First hole band in a continuum model of twisted bilayer WSe₂ at 1.5°, with a 10 meV bias

Take a moiré period of 12.7 nm and a mass of 0.43 mₑ, rounded so that a wave p = (h, j), in reciprocal vectors 60° apart, costs 29|p|² = 29(h² + hj + j²) meV. Summing over g = (1, 0), (−1, 1), (0, −1), and with illustrative couplings, one valley's holes see −10 Σ cos(g·r + 90°) + 5 in layer 1 and −10 Σ cos(g·r − 90°) − 5 in layer 2. Tunnelling out of layer 2 multiplies by −18 Σ exp(iq·r), over q = (−1/3, −1/3), (2/3, −1/3), (−1/3, 2/3). Bloch vector k has p = k + G + K in layer 1 and k + G − K in layer 2, with K = (1/3, 1/3). G is any reciprocal vector. With bands E₁(k) ≤ E₂(k) ≤ …, bound the first one's width W and the gap Δ = min E₂ − max E₁, and test whether the band is topological.

Bounds not marked as approximate are rounded outwards (lower ones down, upper ones up), scaled squared distances up and margins down. Percentages and bounds on W and Δ come from the printed numbers.

The potential is at least −31 and the tunnelling at most 54 in norm, so H ≥ 29|p|² − 85. Using that on the waves beyond a cutoff, in the Schur complement, gives a lower matrix to set against Ritz's. At Γ and ±K, combine each wave with its turns by 120°, which takes (1, 0) to (−1, 1), and by 240°, weighted by 1, ωᵐ and ω²ᵐ, with ω = exp(2πi/3). H conserves this rotation index m, and the waves with |p|² ≤ 1/3 give these small matrices:

k | m | layer: diagonal entry | size of coupling | lowest level ≤ | with more waves
Γ | 0 | 1: 29/3 + 5 − 10 cos 90° = 44/3; 2: 29/3 − 5 − 10 cos 90° = 14/3 | 36 | −26.67 | [−32.04, −32.03]
Γ | 1 | 1: 29/3 + 5 − 10 cos 210° ≈ 23.33; 2: 29/3 − 5 − 10 cos 210° ≈ 13.33 | 18 | −0.35 | [−15.05, −15.04]
Γ | 2 | 1: 29/3 + 5 − 10 cos 330° ≈ 6.01; 2: 29/3 − 5 − 10 cos 330° ≈ −3.99 | 18 | −17.67 | [−20.28, −20.27]
K | 0 | 1: 29/3 + 5 − 10 cos 90° = 44/3; 2: −5 | 18√3 | −27.85 | [−34.11, −34.10]
K | 1 | 1: 29/3 + 5 − 10 cos 330° ≈ 6.01 | – | 6.01 | [−12.92, −12.91]
K | 2 | 1: 29/3 + 5 − 10 cos 210° ≈ 23.33 | – | 23.33 | [−10.93, −10.92]
−K | 0 | 1: 5; 2: 29/3 − 5 − 10 cos 90° = 14/3 | 18√3 | −26.34 | [−33.39, −33.38]
−K | 1 | 2: 29/3 − 5 − 10 cos 330° ≈ −3.99 | – | −3.99 | [−17.42, −17.41]
−K | 2 | 2: 29/3 − 5 − 10 cos 210° ≈ 13.33 | – | 13.33 | [−12.15, −12.14]

In the whole zone |k| ≤ 1/√3, and one lower matrix serves for all levels below −11 if the omitted waves lie higher:

waves | omitted waves at least | upper − lower for E₁ and E₂ at the corners
24 | 29(√(13/3) − 1/√3)² − 85 ≈ −19 | no bound
42 | 29(√(19/3) − 1/√3)² − 85 ≈ 24 | up to about 0.12
72 | 29(√(31/3) − 1/√3)² − 85 ≈ 117 | up to about 0.00013

The rotations and a mirror with complex conjugation leave 1/6 of the zone, a triangle with corners Γ = (0, 0), K′ = (2/3, −1/3) and K = (1/3, 1/3) (K′ is equivalent to −K). Cut it into cells, and let μ ≤ E₁ be the lower matrix's least eigenvalue. For any point c, μ − 29|k − c|² is concave in k, so its least value at the corners bounds the whole cell. With rounded entries, four triangles give E₁ ≥ −35.46:

corners | μ there | c | 29 × squared distance to c | least difference
Γ, (1/3, −1/6), (1/6, 1/6) | −32.04, −32.94, −33.23 | (0.23, 0.02) | 1.68, 0.77, 0.48 | −33.72
(1/6, 1/6), (1/3, −1/6), K | −33.23, −32.94, −34.11 | (0.33, 0.12) | 0.62, 2.36, 1.35 | −35.46
(1/3, −1/6), (1/2, 0), K | −32.94, −33.60, −34.11 | (0.33, 0.12) | 2.36, 0.67, 1.35 | −35.46
(1/3, −1/6), K′, (1/2, 0) | −32.94, −33.39, −33.60 | (0.53, −0.15) | 1.23, 0.79, 0.55 | −34.18

From above, freeze each cell's lowest state at its centre. Its energy is convex in k, so the corners prove E₁ ≤ −30.66:

corners | frozen state's energy there
Γ, (1/3, −1/6), (1/6, 1/6) | −30.90, −31.96, −32.18
(1/6, 1/6), (1/3, −1/6), K | −32.99, −30.66, −32.73
(1/3, −1/6), (1/2, 0), K | −30.93, −33.41, −32.47
(1/3, −1/6), K′, (1/2, 0) | −32.30, −32.61, −32.69

E₂ is bounded from below like E₁, after adding to the lower matrix a large multiple of the projector on the centre's lowest state, which has rank one. Conversely, E₁ ≤ −34.10519 at K, E₁ ≥ −32.03153 at Γ and E₂ ≤ −20.27960 at Γ, so Δ ≤ 11.75193 and W ≥ 2.07366. The slack is the distance to that, as a share of it. Now bisect the worst cell repeatedly, each half keeping its parent's bound if that is better. Here the corner values and distances aren't rounded.

triangles, at most | min E₁ ≥ | max E₁ ≤ | min E₂ ≥ | W ≤ | slack | time
4 | −35.39 | −30.66 | −20.69 | 4.73 | 128% | 0.2 s
16 | −34.121 | −31.991 | −20.280 | 2.130 | 2.7% | 0.8 s
64 | −34.10523 | −32.03152 | −20.27980 | 2.07371 | 0.0024% | 2.2 s

So 2.07366 ≤ W ≤ 2.07371 and 11.75172 ≤ Δ ≤ 11.75193 meV. The band is isolated, with Δ/W ≥ 5.6, and has m = 0, 0 and 0 at Γ, K and −K. Up to sign, their sum is the Chern number modulo 3, so that is a multiple of 3, perhaps zero.

As the phase varies from its 90°, these are the lowest state's m and the least margin by which it lies below the next:

phase | Γ | K | −K
10° | 0, by 28 | 0, by 31 | 0, by 30
40° | 0, by 25 | 0, by 29 | 0, by 27
70° | 0, by 17 | 0, by 24 | 0, by 21
100° | 0, by 8.8 | 0, by 19 | 0, by 13
130° | 0, by 2.1 | 0, by 15 | 0, by 8.4
160° | 0, by 0.11 | 0, by 15 | 0, by 8.0